Positive kernels for the spin-1 chain with XX couplings (1/r)(1/2)^(r − 1) and short-range XX bonds

Each site n ∈ ℤ has a spin Sₙ of length 1 (ħ = 1), and

H = Σₙ Σᵣ J(r) (SˣₙSˣₙ₊ᵣ + SʸₙSʸₙ₊ᵣ) + Σₙ [−0.5 (SˣₙSˣₙ₊₁ + SʸₙSʸₙ₊₁)],

with J(r) = (1/r)(1/2)^(r − 1) for every r ≥ 1. Bound the ground-state energy per site, e, with no cut-off on the range.

Bounds are rounded outwards (lower ones down, upper ones up), and each term of a lower bound is rounded down. Gaps and percentages come from the printed numbers.

For a block of ℓ adjacent spins with total spin T, let Q(ℓ) = (Tˣ)² + (Tʸ)² ≥ 0. Summed over positions, it holds each pair at distance r < ℓ with weight 2(ℓ − r), and each [(Sˣₙ)² + (Sʸₙ)²] with weight ℓ. Since J = 1, 1/4, 1/12, 1/32, 1/80, 1/192, … is convex, the numbers a(ℓ) = [J(ℓ − 1) − 2J(ℓ) + J(ℓ + 1)]/2 are positive: a(4) = 1/60, a(5) = 11/1920, a(6) ≈ 0.00216, a(7) ≈ 0.000860, …. Per site, the sum of a(ℓ)Q(ℓ) over ℓ ≥ 4 is ½G(0) [(Sˣₙ)² + (Sʸₙ)²] + Σᵣ G(r) [SˣₙSˣₙ₊ᵣ + SʸₙSʸₙ₊ᵣ], where G equals J for r ≥ 3 and continues inwards along a straight line, G(2) = 13/96, G(1) = 3/16 and G(0) = 23/96. G is called a positive kernel because this operator is nonnegative.

Taking that operator out of H leaves J − G = 13/16 at r = 1 and 11/96 at r = 2, the short-range terms, and the self-energy −(23/192) [(Sˣₙ)² + (Sʸₙ)²]. This is the sum of the translates of

K = (5/32) (Sˣ₁Sˣ₂ + Sʸ₁Sʸ₂ + Sˣ₂Sˣ₃ + Sʸ₂Sʸ₃) + (11/96) (Sˣ₁Sˣ₃ + Sʸ₁Sʸ₃) − (23/576) [(Sˣ₁)² + (Sʸ₁)² + (Sˣ₂)² + (Sʸ₂)² + (Sˣ₃)² + (Sʸ₃)²],

and so at least K's lowest level per site. The sectors of K begin at −0.46964 for total Sᶻ = 0 (7 states), −0.440 for ±1 (6), −0.331 for ±2 (3) and −23/192 ≈ −0.120 for ±3 (1). So e ≥ −0.4697.

A matrix-product state of bond dimension 24, with blocks of over 49 spins bounded piecewise by Cauchy–Schwarz, gives e ≤ −0.4007. It has ⟨Q(4)⟩ = 1.20, ⟨Q(5)⟩ = 1.44, ⟨Q(6)⟩ = 1.43, ⟨Q(7)⟩ = 1.59 and ⟨Q(12)⟩ = 2.01. Its Σ a(ℓ)⟨Q(ℓ)⟩ over 4 ≤ ℓ ≤ 49 is 0.034, which is 49% of the gap from −0.4007 down to −0.4697.

Using only blocks with ℓ ≥ 6 gives G(0), …, G(4) ≈ 0.0490, 0.0417, 0.0344, 0.0271, 0.01979, so J − G ≈ 0.9583, 0.2156, 0.0562, 0.0115. Sharing each remaining term unevenly among its copies on five spins gives

K = 0.08 (Sˣ₁Sˣ₂ + Sʸ₁Sʸ₂) + 0.14915 (Sˣ₂Sˣ₃ + Sʸ₂Sʸ₃) + 0.14915 (Sˣ₃Sˣ₄ + Sʸ₃Sʸ₄) + 0.08 (Sˣ₄Sˣ₅ + Sʸ₄Sʸ₅) + 0.06 (Sˣ₁Sˣ₃ + Sʸ₁Sʸ₃) + 0.0956 (Sˣ₂Sˣ₄ + Sʸ₂Sʸ₄) + 0.06 (Sˣ₃Sˣ₅ + Sʸ₃Sʸ₅) + 0.0281 (Sˣ₁Sˣ₄ + Sʸ₁Sʸ₄) + 0.0281 (Sˣ₂Sˣ₅ + Sʸ₂Sʸ₅) + 0.0115 (Sˣ₁Sˣ₅ + Sʸ₁Sʸ₅) + 0.01 [(Sˣ₁)² + (Sʸ₁)²] − 0.02 [(Sˣ₂)² + (Sʸ₂)²] − 0.0045 [(Sˣ₃)² + (Sʸ₃)²] − 0.02 [(Sˣ₄)² + (Sʸ₄)²] + 0.01 [(Sˣ₅)² + (Sʸ₅)²].

The lowest sectors of K begin at −0.408905 for total Sᶻ = 0, −0.408741 for ±1, −0.378 for ±2 and −0.316 for ±3. So e ≥ −0.4090 − 0.0004 (rounding of the couplings) = −0.4094.

Below, couplings that fit in a cluster are bounded by minimizing over density matrices with equal left and right marginals. The longer ones are each set to their least value, about −1.414 J(r), or absorbed in a kernel that equals J at those distances. It is the straight line, or an optimized one that may hold any squares of weighted sums of 25 adjacent spins. A gap is the distance to −0.4007 as a fraction of |e| ≈ 0.4007.

spins | ΣJ beyond the cluster | bond by bond | gap | straight line | gap | optimized | gap | its time
3 | 0.14 | −0.693 | 73% | −0.458 | 14% | −0.442 | 10% | 0.1 s
4 | 0.053 | −0.520 | 30% | −0.429 | 7.1% | −0.421 | 5.1% | 0.2 s
5 | 0.022 | −0.445 | 11% | −0.4075 | 1.7% | −0.4054 | 1.2% | 0.7 s

Altogether −0.4054 ≤ e ≤ −0.4007. The lower bound comes from the table's optimized entry for five spins, by a separate certificate that is not printed. On five spins the optimized kernel leaves a gap of 0.0047, 9.4 times smaller than the 0.0443 from bounding far bonds one by one. The kernels there, and the uncertified means of SˣₙSˣₙ₊ᵣ + SʸₙSʸₙ₊ᵣ, are:

r | J | straight-line G | optimized G | mean with the optimized G | in the trial state
0 | – | 0.049 | 0.037 | – | –
1 | 1.0 | 0.042 | 0.031 | −1.069 | −1.031
2 | 0.25 | 0.034 | 0.025 | 0.665 | 0.545
3 | 0.083 | 0.027 | 0.021 | −0.551 | −0.319
4 | 0.031 | 0.020 | 0.018 | 0.560 | 0.196